Bounds on the spin states of a linear bridge between formally t₂g³ and t₂g⁵ ions

The cluster has eight orbitals and 12 electrons, with model parameters in eV:
- ion A: orbitals xz, yz and xy at ε = −17, with yz raised by 1; U = 8, J = 1
- ligand L: orbitals x and y at ε = 0; no interaction
- ion B: orbitals xz, yz and xy at ε = −27, with yz raised by 1; U = 8, J = 1
Each atom has Σ εᵢnᵢ + U Σ nᵢ↑nᵢ↓, plus Kanamori's (U − 5J/2)nᵢnⱼ − 2J Sᵢ·Sⱼ + J(c†ᵢ↑c†ᵢ↓cⱼ↓cⱼ↑ + h.c.) for each pair of its orbitals. The hopping −t Σσ (c†ᵢσ cⱼσ + h.c.) has t = 0.5 for A(xz)–L(x), A(yz)–L(y), B(xz)–L(x) and B(yz)–L(y).

E(S) is this finite model's lowest energy with total spin S, measured from −109 eV, the rounded minimum without hopping. Which spin is lowest, and how much of the Hilbert space does a proof need?

Bounds are rounded outwards (lower ones down, upper ones up, after a tiny safety margin that can shift even round values). Unless stated otherwise, differences and percentages come from the printed numbers.

Write n(s) for an atom with n electrons and spin s. The atomic multiplets used below are
- A: 3(3/2) at −35; 3(1/2) at −32; 4(1) at −32 and −31; 5(1/2) at −23
- L: 0 for any filling
- B: 4(1) at −72; 4(0) at −70.562 and −70; 5(1/2) at −74 and −73; 6(0) at −70

Sort the states of spin S into classes by the multiplet on each atom. If a state's parts have lengths xₖ, then ⟨H⟩ ≥ Σ fₖxₖ² − 2Σ τₖₗxₖxₗ, where fₖ is class k's atomic energy and τₖₗ, for l < k, is the norm of the hopping between two classes. So this comparison matrix's lowest eigenvalue bounds E(S) from below. H also conserves the parity of the electron count in each of {A(xz), L(x), B(xz)}, {A(yz), L(y), B(yz)}, A(xy) and B(xy), so each parity sector can have its own matrix, and E(S) is at least the least of their bounds. Numerically a lowest state lies in (odd, even, odd, even) for S = 1 and 2. There the matrix has 38 classes for S = 1 and 10 classes for S = 2, of which the table lists the main ones.

class | A L B | f | τ to earlier rows, S = 1 | τ to earlier rows, S = 2 | x² at the bound, S = 1 | true weight
1 | 3(3/2) 4(0) 5(1/2) | 0 | – | – | 0.935 | 0.945
2 | 3(1/2) 4(0) 5(1/2) | 3 | – | no such state | 0.002 | <10⁻⁵
3 | 4(1) 3(1/2) 5(1/2) | 3 | 0.500 to 1, 0.500 to 2 | 0.500 to 1 | 0.030 | 0.025
4 | 3(3/2) 3(1/2) 6(0) | 4 | 0.500 to 1 | 0.500 to 1 | 0.015 | 0.015
5 | 4(1) 3(1/2) 5(1/2) | −32 − 73 + 109 = 4 | – | – | 0.00007 | 0.00002
6 | 4(1) 3(1/2) 5(1/2) | −31 − 74 + 109 = 4 | 0.500 to 1, 0.500 to 2 | 0.500 to 1 | 0.016 | 0.014
7 | 4(1) 4(0) 4(1) | 5 | 0.500 to 3, 0.500 to 5 | 0.500 to 3, 0.500 to 5 | 0.0003 | 0.00008
8 | 4(1) 2(0) 6(0) | 7 | 0.500 to 3, 0.408 to 4, 0.500 to 5 | no such state | 0.0004 | 0.0003
9 | 4(1) 2(1) 6(0) | 7 | 0.500 to 3, 0.289 to 4, 0.500 to 5 | 0.500 to 3, 0.500 to 4, 0.500 to 5 | 0.0003 | 0.0001
10 | 4(1) 4(0) 4(0) | 7 | 0.500 to 3, 0.500 to 5 | no such state | 0.0002 | 0.00009
11 | 4(1) 4(0) 4(0) | 7.438 | 0.657 to 6 | no such state | 0.0001 | 0.00007
12 | 4(1) 2(0) 6(0) | 8 | 0.577 to 4, 0.707 to 6 | no such state | 0.0004 | 0.0003
13 | 5(1/2) 2(0) 5(1/2) | 12 | 0.433 to 3, 0.433 to 6 | no such state | 0.0001 | <10⁻⁵
14 | 5(1/2) 2(1) 5(1/2) | 12 | 0.500 to 3, 0.500 to 6 | 0.500 to 3, 0.500 to 6 | 0.0002 | 0.0001
the rest | … | … | … | … | 0.0002 | 0.00007

With their entries unrounded, the whole matrices' lowest eigenvalues are at least −0.2184 and −0.2027. Next, keep all states below a cut in f. Alone they give an upper bound. Keeping their coupling to the rest, whose own block is replaced by floors from its comparison matrix, gives a lower bound. For S = 1 the cuts keep 1, 5, 73, 171 and 276 of 378 states. The last row is a verified diagonalization, and the others took 1.4 s in all.

method | E(1) | E(2)
classes by charge alone | ≥ −0.3133 | ≥ −0.2282
classes by multiplet | ≥ −0.2494 | ≥ −0.2095
classes by multiplet and parity | ≥ −0.2184 | ≥ −0.2027
cut at 1 eV | [−0.219, 0.001] | [−0.203, 0.001]
cut at 3 eV | [−0.219, 0.001] | [−0.203, 0.001]
cut at 6 eV | [−0.2101, −0.1976] | [−0.2027, −0.1984]
cut at 10 eV | [−0.2063, −0.2037] | [−0.2027, −0.2011]
cut at 16 eV | [−0.2060, −0.2058] | [−0.2027, −0.2026]
all states | [−0.20592, −0.20591] | [−0.20267, −0.20266]

For S = 1 the multiplet bound in the sector shown misses the last row's upper end by 0.01249 eV, or 6.1% of |E(1)|, which measures the gain from hopping. Making the true state's couplings between classes all negative accounts for 0.1% of the unrounded slack; that part is interference around loops of classes. The ground state is a triplet, as the same diagonalization puts the spins not shown at or above 2.014 eV, and the quintet is 3.24 to 3.26 meV higher. Given its upper bound, the rows down to classes by multiplet and parity already exclude the other spin shown.

With every hopping scaled, the bound by multiplet and parity and a numerical eigenvector give these brackets.

factor | E(1) | E(2) | width/|E(1)|
0.25 | [−0.01306, −0.01301] | [−0.01300, −0.01299] | 0.38%
0.5 | [−0.05270, −0.05192] | [−0.05171, −0.05170] | 1.5%
1.5 | [−0.521, −0.457] | [−0.44230, −0.44229] | 14%
2 | [−0.995, −0.800] | [−0.75751, −0.75750] | 24%